Ising model on the rectangular lattice, with J₁, J₂, J₃, J₅, J₇ and J₇′

The infinite rectangular lattice consists of the integer points (x, y), with metric R² = x² + 2y². Each site has a spin σ = ±1, and H = Σ J σᵢσⱼ, counting each pair once, with couplings labelled by symmetry class.

class | R² | example | pairs per site
1 | 1 | (0,0) to (1,0) | 1
2 | 2 | (0,0) to (0,1) | 1
3 | 3 | (0,0) to (1,1) | 2
5 | 6 | (0,0) to (2,1) | 2
7 | 9 | (0,0) to (1,2) | 2
7′ | 9 | (0,0) to (3,0) | 1

Bound the ground-state energy per site, E₀, for (J₁, J₂, J₃, J₅, J₇, J₇′) = (−8, 9, 2, −1, −2, 6), (12, 1, 6, 5, 1, −4), (20, −5, −5, 12, −15, −21) and (5, −5, 2, 5, −4, −3).

With spatial averages C = ⟨σᵢσⱼ⟩, the energy per site is E = J₁C₁ + J₂C₂ + 2J₃C₃ + 2J₅C₅ + 2J₇C₇ + J₇′C₇′. An inequality that holds in every state of a small cluster can be averaged over all the cluster's symmetry images. That makes it a linear constraint on these moments in any configuration, periodic or not. Below, a, b, c, … are the values on a cluster's sites, in order, and brackets give the classes of their pairs. Each step adds a constraint that the last optimum violates, and minimizes E again. The steps were picked from a wider search, with the final certificate known.

For (−8, 9, 2, −1, −2, 6), E = −8C₁ + 9C₂ + 4C₃ − 2C₅ − 4C₇ + 6C₇′. Term by term, E ≥ −33 at the moments (C₁, C₂, C₃, C₅, C₇, C₇′) = (1, −1, −1, 1, 1, −1).
On the triangle a (0,0), b (1,0), c (2,1) [ab in class 1; bc in 3; ac in 5], ⟨(b+c−a)²⟩ = 3 − 2C₁ + 2C₃ − 2C₅ ≥ 1, as the sum is odd, so L₁ = 1 − C₁ + C₃ − C₅ ≥ 0. It was −2 at the last optimum; now linear programming gives E ≥ −29 at (1, −1, −1, −1, 1, −1).
On the right triangle a (0,0), b (3,0), c (1,1) [ac in 3; bc in 5; ab in 7′], (a+b+c)² ≥ 1 gives L₂ = 1 + C₃ + C₅ + C₇′ ≥ 0. It was −2; now E ≥ −27 at (1, −1, 0, 0, 1, −1).
On (0,0), (0,1), (1,2) [ab in 2; bc in 3; ac in 7], (a+b−c)² ≥ 1 gives L₃ = 1 + C₂ − C₃ − C₇ ≥ 0. It was −1; now E ≥ −23 at (1, −1, 0, 0, 0, −1).
On (0,0), (1,0), (0,1) [ab in 1; ac in 2; bc in 3], (a−b+c)² ≥ 1 gives L₄ = 1 − C₁ + C₂ − C₃ ≥ 0. It was −1; now E ≥ −21 at (1/3, −1, −1/3, 1/3, 1/3, −1).
The certificate is E + 21 = 6L₁ + 4L₂ + 4L₃ + 2L₄ + 3(1 + C₂) + 2(1 + C₇′), in which no term is negative. From above, a search of periodic cells suggests σ = −1 only where x + 3y ≡ 0, 1, 2 mod 6 (6-site cell). Per cell 2 of 6, 6 of 6, 8 of 12, 4 of 12, 4 of 12 and 6 of 6 pairs are antiparallel, which matches the optimum, so E₀ = −21.
Relative to the ordering energy (a uniformly random configuration’s energy minus this one’s), 21, the gap went 57%, 38%, 29%, 9.5%, 0, and dropping one constraint reopens it to 57% (L₁), 38% (L₂), 13% (L₃) or 9.5% (L₄). As C₃ = −1/3 + (1/3)L₁ + (1/3)L₂ − (1/3)L₄ + (1/3)(1 + C₂) − (1/3)(1 + C₇′), any configuration within ε of E₀ has −1/3 − (1/6)ε ≤ C₃ ≤ −1/3 + (1/9)ε.

For (12, 1, 6, 5, 1, −4), E = 12C₁ + C₂ + 12C₃ + 10C₅ + 2C₇ − 4C₇′. With L₁ to L₄, E ≥ −41 at (−1, −1, −1, −1, −1, 1).
On the sites of L₁, (a+b+c)² ≥ 1 gives L₅ = 1 + C₁ + C₃ + C₅ ≥ 0. It was −2; now E ≥ −21 at (−1, −1, −1, 1, −1, 1).
On the sites of L₂, (a−b+c)² ≥ 1 gives L₆ = 1 + C₃ − C₅ − C₇′ ≥ 0. It was −2; now E ≥ −19 at (−1, −1, 0, 0, −1, 1).
On the sites of L₃, (a+b+c)² ≥ 1 gives L₇ = 1 + C₂ + C₃ + C₇ ≥ 0. It was −1; now E ≥ −18 at (−1, 0, 0, 0, −1, 1).
On the straight row a (2,0), b (−1,0), c (0,0), d (1,0) [bc, cd, da in 1; ab in 7′], one of a = b, b ≠ c, c ≠ d, d ≠ a must fail. Their failure rates obey (1 − C₇′)/2 + 3(1 + C₁)/2 ≥ 1, or L₈ = 2 + 3C₁ − C₇′ ≥ 0. It was −2; now E ≥ −17 at (−1/3, 1/3, −1/3, −1/3, −1, 1).
On (0,0), (2,1), (1,2) [bc in 3; ab in 5; ac in 7], (a+b+c)² ≥ 1 gives L₉ = 1 + C₃ + C₅ + C₇ ≥ 0. It was −2/3; now E ≥ −49/3 at (−1/3, −1/3, −1/3, −1/3, −1/3, 1).
On a (−1,0), b (0,0), c (1,0), d (2,0), e (0,1), f (1,1) [ab, bc, cd, ef in 1; be, cf in 2; ae, bf, ce, df in 3; ac, bd in a further class 4, with R² = 4; af, de in 5; ad in 7′], ⟨(b+2c+2d+e+f−a)²⟩ = 12 + 12C₁ + 6C₂ + 8C₃ + 2C₅ − 4C₇′, so L₁₀ = 6 + 6C₁ + 3C₂ + 4C₃ + C₅ − 2C₇′ ≥ 0. It was −2/3; now E ≥ −145/9 at (−1/3, −1/9, −1/3, −1/3, −1/3, 1).
On a (−1,0), b (0,0), c (1,0), d (2,0), e (0,1), f (1,1), add these lines, whose means follow the arrows:
  2(ab + bc + cd + ef) → 8C₁
  2(be + cf) → 4C₂
  2(bf + ce) + ae + df → 6C₃
  af + de → 2C₅
  −2ad → −2C₇′
Over 2⁶ states the least sum is −6, so L₁₁ = 3 + 4C₁ + 2C₂ + 3C₃ + C₅ − C₇′ ≥ 0. It was −8/9; now E ≥ −47/3 at (−1/3, 1/3, −1/3, −1/3, −1/3, 1).
The certificate is E + 47/3 = 8L₅ + (1/2)L₆ + (2/3)L₈ + 2L₉ + (1/2)L₁₁ + (7/3)(1 − C₇′). Take σ = −1 only where 2x + 3y ≡ 0, 1, 4 mod 6 (6-site cell). Per cell 4 of 6, 2 of 6, 8 of 12, 8 of 12, 8 of 12 and 0 of 6 pairs are antiparallel, which matches the optimum, so E₀ = −47/3.
Relative to the ordering energy, 47/3, the gap went 162%, 34%, 21%, 15%, 8.5%, 4.3%, 2.8%, 0, and dropping one constraint reopens it to 47% (L₅), 4.3% (L₆), 8.5% (L₈), 8.5% (L₉) or 2.8% (L₁₁). For general couplings the multipliers are J₃ + J₅ − J₂ − 2J₇ on L₅, (2J₃ − J₂ − 2J₅)/2 on L₆, (J₁ − J₂ − J₃ − J₅ + 2J₇)/3 on L₈, 2J₇ on L₉, J₂/2 on L₁₁ and (J₂ + 4J₅ − J₁ − 2J₃ − 2J₇ − 3J₇′)/3 on (1 − C₇′). Varying J₃ alone, the proof holds for 11/2 ≤ J₃ ≤ 8. Above 8 the structure is beaten by σ = −1 only where y ≡ 0 mod 2 (2-site cell), with moments (1, −1, −1, −1, 1, 1).

For (20, −5, −5, 12, −15, −21), E = 20C₁ − 5C₂ − 10C₃ + 24C₅ − 30C₇ − 21C₇′. With L₁ to L₁₁, E ≥ −290/3 at (−1/3, 1, 1, −1, 1, 1).
On the sites of L₂, (b+c−a)² ≥ 1 gives L₁₂ = 1 − C₃ + C₅ − C₇′ ≥ 0. It was −2; now E ≥ −68 at (−1, 1, 1, −1, 1, −1).
On the sites of L₉, (a+b−c)² ≥ 1 gives L₁₃ = 1 − C₃ + C₅ − C₇ ≥ 0. It was −2; now E ≥ −202/3 at (−1/3, 1, −1/3, −1/3, 1, 1).
On the sites of L₃, (b+c−a)² ≥ 1 gives L₁₄ = 1 − C₂ + C₃ − C₇ ≥ 0. It was −4/3; now E ≥ −176/3 at (−1/3, −1/9, −1/9, −1/9, 1, 1).
On a (−1,0), b (2,0), c (1,2), d (0,0) [da in 1; bc, cd in 7; ab in 7′], one of a = b, b = c, c = d, d ≠ a must fail. Their failure rates obey (1 − C₇′)/2 + 2(1 − C₇)/2 + (1 + C₁)/2 ≥ 1, or L₁₅ = 2 + C₁ − 2C₇ − C₇′ ≥ 0. It was −4/3; now E ≥ −50 at (−1/2, 1/2, 0, −1/2, 1/2, 1/2).
On (0,0), (3,0), (1,2) [ac in 7; ab in 7′; bc in a further class 9, with R² = 12], (b+c−a)² ≥ 1 gives 1 − C₇ − C₇′ + C₉ ≥ 0. On a (0,0), b (1,0), c (0,1), d (1,1), e (2,2) [ab, cd in 1; ac, bd in 2; ad, bc, de in 3; ce in 5; be in 7; ae in 9], ⟨(c+d+e−a−b)²⟩ = 5 + 4C₁ − 4C₂ − 2C₃ + 2C₅ − 2C₇ − 2C₉ ≥ 1, so 2 + 2C₁ − 2C₂ − C₃ + C₅ − C₇ − C₉ ≥ 0. Adding these two cancels C₉ and leaves L₁₆ = 3 + 2C₁ − 2C₂ − C₃ + C₅ − 2C₇ − C₇′ ≥ 0. It was −1; now E ≥ −48 at (−1/5, 1/5, −1/5, −3/5, 3/5, 3/5).
On a (0,0), b (1,0), c (2,0), d (−1,1), e (0,1), f (2,1), g (1,2), add:
  bc + de → 2C₁
  be − (ad + bf + fg) → −2C₃
  af + bd + ce + dg → 4C₅
  −(ag + cg) → −2C₇
  −2df → −2C₇′
  ac − ef → 0, in class 4
Over 2⁷ states the least sum is −4, so L₁₇ = 2 + C₁ − C₃ + 2C₅ − C₇ − C₇′ ≥ 0. It was −2/5; now E ≥ −44 at (−1/3, 1/3, −1/3, −1/3, 1/3, 1).
The certificate is E + 44 = (1/2)L₅ + (5/2)L₁₂ + 3L₁₄ + (15/2)L₁₅ + L₁₆ + 10L₁₇. Take σ = −1 only where 2x − y ≡ 0, 1, 2 mod 6 (6-site cell). Per cell 4 of 6, 2 of 6, 8 of 12, 8 of 12, 4 of 12 and 0 of 6 pairs are antiparallel, which matches the optimum, so E₀ = −44.
Relative to the ordering energy, 44, the gap went 120%, 55%, 53%, 33%, 14%, 9.1%, 0, and dropping one constraint reopens it to 0.83% (L₁₂), 14% (L₁₄), 17% (L₁₅), 3.4% (L₁₆) or 9.1% (L₁₇). Dropping just L₅ costs nothing. The simpler choice of σ = −1 only where y ≡ 0 mod 2 (2-site cell) has moments (1, −1, −1, −1, 1, 1), so the certificate's nonzero term is L₁₆ = 4, and it lies 4 above the lower bound.

For (5, −5, 2, 5, −4, −3), E = 5C₁ − 5C₂ + 4C₃ + 10C₅ − 8C₇ − 3C₇′. With L₁ to L₁₇, E ≥ −15 at (0, 1, 0, −1, 0, 0).
The certificate is E + 15 = 4L₅ + 2L₁₂ + 2L₁₃ + 5L₁₄ + L₁₇. Take σ = −1 only where y ≡ 0 mod 2 (2-site cell). Per cell 0 of 2, 2 of 2, 4 of 4, 4 of 4, 0 of 4 and 0 of 2 pairs are antiparallel, and the moments are (1, −1, −1, −1, 1, 1), so E₀ = −15.
Relative to the ordering energy, 15, dropping one constraint reopens the gap to 5.9% (L₅), 67% (L₁₄) or 2.7% (L₁₇). Dropping just L₁₂ or L₁₃ costs nothing. The simpler choice of σ = +1 everywhere has moments (1, 1, 1, 1, 1, 1), so the certificate's nonzero terms are L₅ = 4 and L₁₇ = 2, and it lies 4·4 + 2 = 18 above the lower bound.

The searches whose results were kept took 0.8 s.